The mixture A₄BC in a two-dimensional trap, with Gaussian forces

Four bosons A of mass 4, one particle B of mass 1 and one particle C of mass 1 move in ℝ², each with p²/2m + ½mx² (ħ = ω = 1). A pair at distance r has V = 0 for AA, V = −exp(−r²) for AB, V = exp(−r²) for AC and V = 0.5 exp(−r²) for BC. E is the ground-state energy.

Bounds, including those on the pairs' levels, are rounded outwards (lower ones down, upper ones up). The gap and percentages come from the printed numbers.

The total mass is 16 + 1 + 1 = 18. Post's identity makes H − 1 a sum of pair terms ½wp² + ½kr² + V, with k = mm′/18 and w = (m + m′)²/(18mm′). Bazley's projection certifies their levels.
pair | number | k | w | √(wk) | first order | level ≥
AA | 6 | 8/9 | 2/9 | 0.4444 | 0.4444 + 0 | 0.4444
AB | 4 | 2/9 | 25/72 | 0.2778 | 0.2778 − 0.4444 | −0.2734
AC | 4 | 2/9 | 25/72 | 0.2778 | 0.2778 + 0.4444 | 0.5897
BC | 1 | 1/18 | 2/9 | 0.1111 | 0.1111 + 0.1667 | 0.2154
So E ≥ 1 + 6 × 0.4444 − 4 × 0.2734 + 4 × 0.5897 + 0.2154 = 5.1470.

The internal kinetic energy of A₄ can be reshared, since any normalized mix of pᵢ − P/N, pⱼ − P′/N′ and two species' relative momentum is conjugate to r, with P and P′ their total momenta. A share s from N bosons of total mass M gives like pairs w = 4s/M, and n unlike pairs √w = Σ√(s(N − 1)²/Mn) + √((M + M′)²/18MM′n). A gives 0.781 (was 8/9) to AA, 0.195 (was 1/18) to AB and 0.024 (was 1/18) to AC (0.35 s to optimize).
pair | w, rounded down | √(wk) | first order | level ≥
AA | 0.781 × 1/4 ≥ 0.19525 | 0.41659999 | 0.4166 + 0 | 0.4165
AB | [√(0.195 × 9/64) + √(289/1152)]² ≥ 0.44417 | 0.3142 | 0.3142 − 0.4143 | −0.1986
AC | [√(0.024 × 9/64) + √(289/1152)]² ≥ 0.31243 | 0.2635 | 0.2635 + 0.4575 | 0.5797
BC | 2/9 ≥ 0.22222 | 0.1111 | 0.1111 + 0.1667 | 0.2154
Now E ≥ 1 + 6 × 0.4165 − 4 × 0.1986 + 4 × 0.5797 + 0.2154 = 5.2388.

From above take exp(−½Σar²), with a = 0.92 for AA, 0.45 for AB, 0.11 for AC and 0.015 for BC. A pair has ⟨r²⟩ = R and ⟨exp(−r²)⟩ = (1 + R)^(−1), where R is its resistance in a network of conductances a. Modes within A have stiffness 4 × 0.92 + 1 × 0.45 + 1 × 0.11 = 4.24. Energies are rounded up.
pair | R | (1/2)a(1/m + 1/m′) | (1/2)kR | ⟨V⟩ | all such pairs
AA | 2/4.24 ≈ 0.4717 | 0.2300 | 0.2097 | 0 | 2.6382
AB | (3/4)/4.24 + 1/1.8145 ≈ 0.7280 | 0.2813 | 0.0809 | −0.5787 | −0.8660
AC | (3/4)/4.24 + 1/0.45488 ≈ 2.3753 | 0.0688 | 0.2640 | 0.2963 | 2.5164
BC | 1/0.3686 ≈ 2.713 | 0.0150 | 0.0754 | 0.1347 | 0.2251
With the centre of mass, E ≤ 5.5137.

So 5.2388 ≤ E ≤ 5.5137. The gap 0.2749 is 7.6% of the trial state's Σ|⟨V⟩| = 3.63, and resharing closed 25% of Post's. Gaussians of the unrounded widths overshoot the reshared levels by totals of 0.0010 for AA, 0.0234 for AB, 0.1855 for AC and 0.0357 for BC, leaving 0.0293 for the trial state's extra kinetic energy and rounding. Attraction wins, as E is below the free 6.

Changing only AB gives:
V for AB | A's share to AB | Post | reshared | upper
exp(−r²) | 0.029 | 8.599 | 8.613 | 9.010
−0.5 exp(−r²) | 0.119 | 6.343 | 6.371 | 6.618
−2 exp(−r²) | 0.341 | 2.419 | 2.716 | 3.029